The lowest π level of charges 3 and −1 at R = 0.98, by local energies

In atomic units and in the 3D continuum, one electron has h = −∇²/2 − 3/r₁ + 1/r₂, with the two centres fixed 0.98 apart. Bound its lowest energy E with angular momentum 1 about the axis.

Final and intermediate bounds are rounded outwards (lower ones down, upper ones up), with their coefficients and those of P rounded in the safe direction. Gaps come from the printed bounds.

1. One centre. Dropping 1/r₂ leaves an atom, whose lowest level here has n = 2: E ≥ −3²/8 = −1.125.

2. Separation. Put ξ = (r₁ + r₂)/0.98, η = (r₂ − r₁)/0.98, x = (1 − η)/2 and ψ = ρe^(iφ)·(ξ + c)^σ·e^(βη − pξ)P(x), with σ = 1.96/(2p) − 2. Then hψ/ψ + 2p²/0.98² = (GP/P − f)/(2r₁r₂), where y = 1/(ξ + c),
f = σ[2pc + σ + 3 − 2(p(c² − 1) + c(σ + 1))y + (σ − 1)(c² − 1)y²] and GP = x(1 − x)(4(p² − β²)P + 4βP′ − P″) + (1 − 2x)((4β − 3.92)P − 2P′).
By Barta's inequality, P > 0 and GP ≥ P·max f prove that h, at angular momentum 1, is at least −2p²/R², with R the distance between the centres. P comes from the power series, and a polynomial is nonnegative on [0, 1] if its coefficients' running sums are. Here ρ and φ are cylindrical coordinates.
At p = 0.548, σ = 1.96/1.096 − 2 ≈ −0.21168, and c = 0.66 gives f ≤ −0.7433 + 0.0894y − 0.1447y² ≤ −0.7294 for 0 < y ≤ 1/1.66.
With β = 0.8, P = 1 has GP + 0.7294P = 0.0094 + 0.081216x + 1.358784x², with running sums 0.0094, 0.090616, 1.4494.
So E ≥ −2·0.548²/0.98² ≥ −0.62538.
At p = 0.5295, σ = 1.96/1.059 − 2 ≈ −0.14920, and c = 0.63 gives f ≤ −0.52487 + 0.06466y − 0.10340y² ≤ −0.51476 for 0 < y ≤ 1/1.63.
With β = 0.6, P = 1 − 0.503x has GP + 0.51476P = 0.00076 + 0.00791672x + 0.156814057x² − 0.160215057x³, with running sums 0.00076, 0.00867672, 0.165490777, 0.00527572.
So E ≥ −2·0.5295²/0.98² ≥ −0.58387.
At p = 0.5282, σ = 1.96/1.0564 − 2 ≈ −0.14464, and c = 0.62 gives f ≤ −0.50774 + 0.05936y − 0.10192y² ≤ −0.49909 for 0 < y ≤ 1/1.62.
With β = 0.5, P = 1 − 0.7105x + 0.1171x² − 0.0028x³ has GP + 0.49909P = 0.00009 − 0.000062485x + 0.00090600692x² + 0.014028390496x³ − 0.007858117104x⁴ + 0.000324746688x⁵, with running sums 0.00009, 0.000027515, 0.00093352192, 0.014961912416, 0.007103795312, 0.007428542.
So E ≥ −2·0.5282²/0.98² ≥ −0.58100.

3. A trial state. Take ρe^(iφ)·e^(−0.56ξ)Y with Y = 1 + η + 0.4η². The volume element is (ξ² − η²)dξ dη. So for charges Z₁ and Z₂ and a decay rate w in ξ, ⟨h⟩ = 2⟨w²(ξ² − 1) + (1 − η²)Y′²/Y² − R(Z₁ + Z₂)ξ − R(Z₁ − Z₂)η⟩/(R²⟨ξ² − η²⟩), with separate averages over ξ and η. The prefactor is harmonic, so it only changes the weights. The weight (ξ² − 1)e^(−1.12ξ) on ξ > 1 gives ⟨ξ⟩ = 4759/1484 and ⟨ξ²⟩ ≈ 12.4531. Also
Y² = 1 + 2η + 1.8η² + 0.8η³ + 0.16η⁴ and (1 − η²)Y′² = 1 + 1.6η − 0.36η² − 1.6η³ − 0.64η⁴.
The weight (1 − η²)Y² has mean 2404/2625 on |η| < 1, and gives ⟨η⟩ = 205/601, ⟨η²⟩ = 475/1803 and ⟨(1 − η²)Y′²/Y²⟩ = 382/601. So
⟨h⟩ ≈ 2(0.56²·11.4531 + 0.635607 − 1.96·3.20687 − 3.92·0.341098)/(0.98²(12.4531 − 0.263450)), and ⟨h⟩ ≤ −0.58004.

Result: −0.58100 ≤ E ≤ −0.58004. Relative to the trial state's total binding, 0.58004, the gaps are 94.0% (one centre), 7.8% (P of degree 0), 0.66% (P of degree 1) and 0.17% (P of degree 3). Numerical separation gives −0.58055 (uncertified), 0.00045 above the lower bound and 0.00051 below the upper. At p = 0.5282, the best functions of ξ and η would have max f ≈ −0.500218 and min GP/P ≈ −0.497596 (uncertified), where the proof has −0.49909 for both.
With the centres' own energy −3/0.98, the total lies between −3.64223 and −3.64126, at least 2.51626 below the separated limit −9/8.

Second case. One electron has h = −∇²/2 − 3/r₁ + 1/r₂, with the two centres fixed 2 apart.

1. One centre. As in the last case.

2. Separation. Put ξ = (r₁ + r₂)/2, η = (r₂ − r₁)/2, x = (1 − η)/2 and ψ = ρe^(iφ)·(ξ + c)^σ·e^(βη − pξ)P(x), with σ = 4/(2p) − 2. Then hψ/ψ + 2p²/2² = (GP/P − f)/(2r₁r₂), where y = 1/(ξ + c),
f = σ[2pc + σ + 3 − 2(p(c² − 1) + c(σ + 1))y + (σ − 1)(c² − 1)y²] and GP = x(1 − x)(4(p² − β²)P + 4βP′ − P″) + (1 − 2x)((4β − 8)P − 2P′).
At p = 1.3, σ = 4/2.6 − 2 ≈ −0.46154, and c = 0.87 gives f ≤ −2.215 + 0.141y − 0.163y² ≤ −2.184 for 0 < y ≤ 1/1.87.
With β = 1.5, P = 1 has GP + 2.184P = 0.184 + 1.76x + 2.24x², with running sums 0.184, 1.944, 4.184.
So E ≥ −2·1.3²/2² = −0.845.
At p = 1.217, σ = 4/2.434 − 2 ≈ −0.35661, and c = 0.83 gives f ≤ −1.6631 + 0.1109y − 0.1505y² ≤ −1.6426 for 0 < y ≤ 1/1.83.
With β = 1.3, P = 1 − 0.58x has GP + 1.6426P = 0.0026 + 0.099648x + 1.08831752x² − 0.48467352x³, with running sums 0.0026, 0.102248, 1.19056552, 0.705892.
So E ≥ −2·1.217²/2² ≥ −0.74055.
At p = 1.205, σ = 4/2.41 − 2 ≈ −0.34025, and c = 0.83 gives f ≤ −1.5855 + 0.1176y − 0.1418y² ≤ −1.5611 for 0 < y ≤ 1/1.83.
With β = 1.2, P = 1 − 0.82x + 0.09x² has GP + 1.5611P = 0.0011 + 0.035998x + 0.216957x² − 0.244229x³ − 0.004329x⁴, with running sums 0.0011, 0.037098, 0.254055, 0.009826, 0.005497.
So E ≥ −2·1.205²/2² ≥ −0.72602.
At p = 1.2022, σ = 4/2.4044 − 2 ≈ −0.33638, and c = 0.826 gives f ≤ −1.56406 + 0.11181y − 0.14282y² ≤ −1.54217 for 0 < y ≤ 1/1.826.
With β = 1.5, P = 1 − 0.229x − 0.234x² − 0.053x³ has GP + 1.54217P = 0.00017 − 0.00001757x + 0.00911194656x² + 0.0043592932x³ + 0.15938622416x⁴ − 0.17059961392x⁵, with running sums 0.00017, 0.00015243, 0.00926437656, 0.01362366976, 0.17300989392, 0.00241028.
So E ≥ −2·1.2022²/2² ≥ −0.72265.

3. A trial state. Take ρe^(iφ)·e^(−1.3ξ)Y with Y = 1 + 2.1η + 1.5η². The weight (ξ² − 1)e^(−2.6ξ) on ξ > 1 gives ⟨ξ⟩ = 439/234 and ⟨ξ²⟩ = 5911/1521. Also
Y² = 1 + 4.2η + 7.41η² + 6.3η³ + 2.25η⁴ and (1 − η²)Y′² = 4.41 + 12.6η + 4.59η² − 12.6η³ − 9η⁴.
The weight (1 − η²)Y² has mean 4681/2625 on |η| < 1, and gives ⟨η⟩ = 2415/4681, ⟨η²⟩ = 1649/4681 and ⟨(1 − η²)Y′²/Y²⟩ = 7974/4681. So
⟨h⟩ ≈ 2(1.3²·2.88626 + 1.70348 − 4·1.87607 − 8·0.515915)/(2²(3.88626 − 0.352275)), and ⟨h⟩ ≤ −0.71453.

Result: −0.72265 ≤ E ≤ −0.71453. Relative to the trial state's total binding, 0.71453, the gaps are 57.4% (one centre), 18.3% (P of degree 0), 3.6% (P of degree 1), 1.6% (P of degree 2) and 1.1% (P of degree 3). Numerical separation gives −0.72217 (uncertified). At p = 1.2022, the best functions of ξ and η would have max f ≈ −1.542997 and min GP/P ≈ −1.539747 (uncertified), where the proof has −1.54217 for both.
With the centres' own energy −3/2, the total lies between −2.22265 and −2.21453, at least 1.08953 below the separated limit −9/8.